Closed-walk bounds for the Γ-matrix Kitaev model on the bilayer star lattice, K = (1, 1, 1)

Spins 3/2, each with five anticommuting Hermitian matrices Γ that square to 1, sit on the infinite bilayer star lattice. Its 2D cell has twelve sites (A1 to A12), and A5(0,−1) is A5 shifted by (0,−1) cells. Each cell's 24 bonds form three symmetry classes:
class 1, K₁ = 1: A1–A3, A1–A12, A2–A7, A2–A9, A3–A12, A4–A5, A4–A8, A5–A8, A6–A10, A6–A11, A7–A9, A10–A11 (in a layer, making triangles)
class 2, K₂ = 1: A1–A5(0,−1), A2–A6(0,−1), A3–A4, A7–A11(−1,0), A8–A12(1,0), A9–A10 (in a layer, making dimers)
class 3, K₃ = 1: A1–A2, A3–A9, A4–A10, A5–A6, A7–A12, A8–A11 (rungs, making dimers)
A site uses a different Γ for each of its bonds in H = Σ K ΓᵢΓⱼ. Bound the ground-state energy per site, e, without assuming a flux sector.

Bounds are rounded outwards (lower ones down, upper ones up), and any percentage after “over” down. Gaps come from the printed bounds.

Kitaev's mapping turns H into free Majorana fermions with conserved bond signs uᵢⱼ = −uⱼᵢ = ±1. For the best signs, e = −⟨|ε|⟩/2, averaged over the eigenvalues ε of Mᵢⱼ = iKuᵢⱼ. Row sums show |ε| ≤ 4. The moments μₙ = ⟨εⁿ⟩ count closed walks, and odd loops cancel against their reverses. Let w₁, w₂, w₃, w₄ be the mean product of iu around these loops, from −1 (π flux) to 1:
w₁: A1–A2–A9–A3, six squares a cell
w₂: A3–A4–A10–A9, three squares a cell
w₃: A1–A2–A9–A10–A4–A3, twelve hexagons a cell
w₄: A1–A3–A9–A2–A7–A12, six hexagons a cell
With ΣK² = 4 at A1,
  μ₂ = 4
  μ₄ = 28 + 4w₁ + 2w₂
  μ₆ = 230 + 72w₁ + 36w₂ + 12w₃ + 6w₄
  μ₈ = 2050 + 992w₁ + 504w₂ + 304w₃ + 136w₄ + 40v
where −1 ≤ v ≤ 1 averages the 30 further loops a cell that 8 steps can trace.

Cauchy–Schwarz gives e ≥ −√μ₂/2 ≥ −1.0000. An even polynomial that touches t = |ε| from above at 3/2 and 5/2 uses more:
  17775 + 15244t² − 1328t⁴ + 64t⁶ − 30720t = (2t − 3)²(2t − 5)²(79 + 32t + 4t²) ≥ 0.
Averaging gives 30720⟨|ε|⟩ ≤ 56287 − 704w₁ − 352w₂ + 768w₃ + 384w₄, which is at most 58495, at w₁ = −1, w₂ = −1, w₃ = 1 and w₄ = 1. So e ≥ −11699/12288 > −0.9521.

For a trial sector, take u = 1 along each bond as listed, but −1 on A4–A5, A6–A10, A1–A5(0,−1), A3–A9 and A8–A11, repeated in every cell. Then w₁ = −1, w₂ = −1, w₃ = 1 and w₄ = 1, and this sector has μ₄ = 22 and μ₆ = 140. Hölder's inequality gives e ≤ −√(μ₂³/μ₄)/2 ≤ −0.8528, and polynomials under |ε| of degree 8, 12 and 60 give −0.9270, −0.9435 and −0.9474. An uncertified band sum is −0.9475.

Any even polynomial above |ε| on [0, 4] bounds e from below once every loop is given its worst flux. A linear program picks one of each degree, and Sturm's theorem checks it. An entry keeps the bound of an earlier polynomial, of the same or a lower degree, where that is higher. The last two columns describe the uncertified optimum, and like the gap they use the loop relations.
degree | loop types | e ≥ | with loop relations | relative gap to −0.9474 | touches at t | w₁, w₂, w₃, w₄
2 | 0 | −1.0000 | −1.0000 | 5.6% | 2.0 | –
4 | 2 | −0.9780 | −0.9780 | 3.2% | 1.9, 4.0 | −1, −1
6 | 4 | −0.9514 | −0.9514 | 0.42% | 1.4, 2.6 | −1, −1, 1, 1
8 | 8 | −0.9501 | −0.9501 | 0.28% | 1.3, 2.6, 4.0 | −1, −1, 1, 1
10 | 23 | −0.9501 | −0.9478 | 0.042% | 1.2, 2.1, 2.7 | −1, −1, 1, 1
12 | 54 | −0.9501 | −0.9477 | 0.032% | 1.2, 2.1, 2.7, 4.0 | −1, −1, 1, 1
14 | 168 | −0.9501 | −0.9475 | 0.011% | 1.1, 1.9, 2.5, 2.8 | −1, −1, 1, 1
The 5261 loop relations at degree 14 are among the linear inequalities that follow when two loops' signs fix that of a third.

The best lower bound is the table's entry for degree 14 with loop relations, from a separate polynomial that isn't printed. So −0.9475 ≤ e ≤ −0.9474. At degree 14 with the loop relations, w₁ ≥ −0.99 would force e ≥ −0.9472, so over 99% of those squares have π flux; and w₂ ≥ −0.99 would force e ≥ −0.9473, so over 99% of those squares have π flux; and w₃ ≤ 0.99 would force e ≥ −0.9473, so over 99% of those hexagons have zero flux. Only w₁, w₂ and w₃ were tested in this way.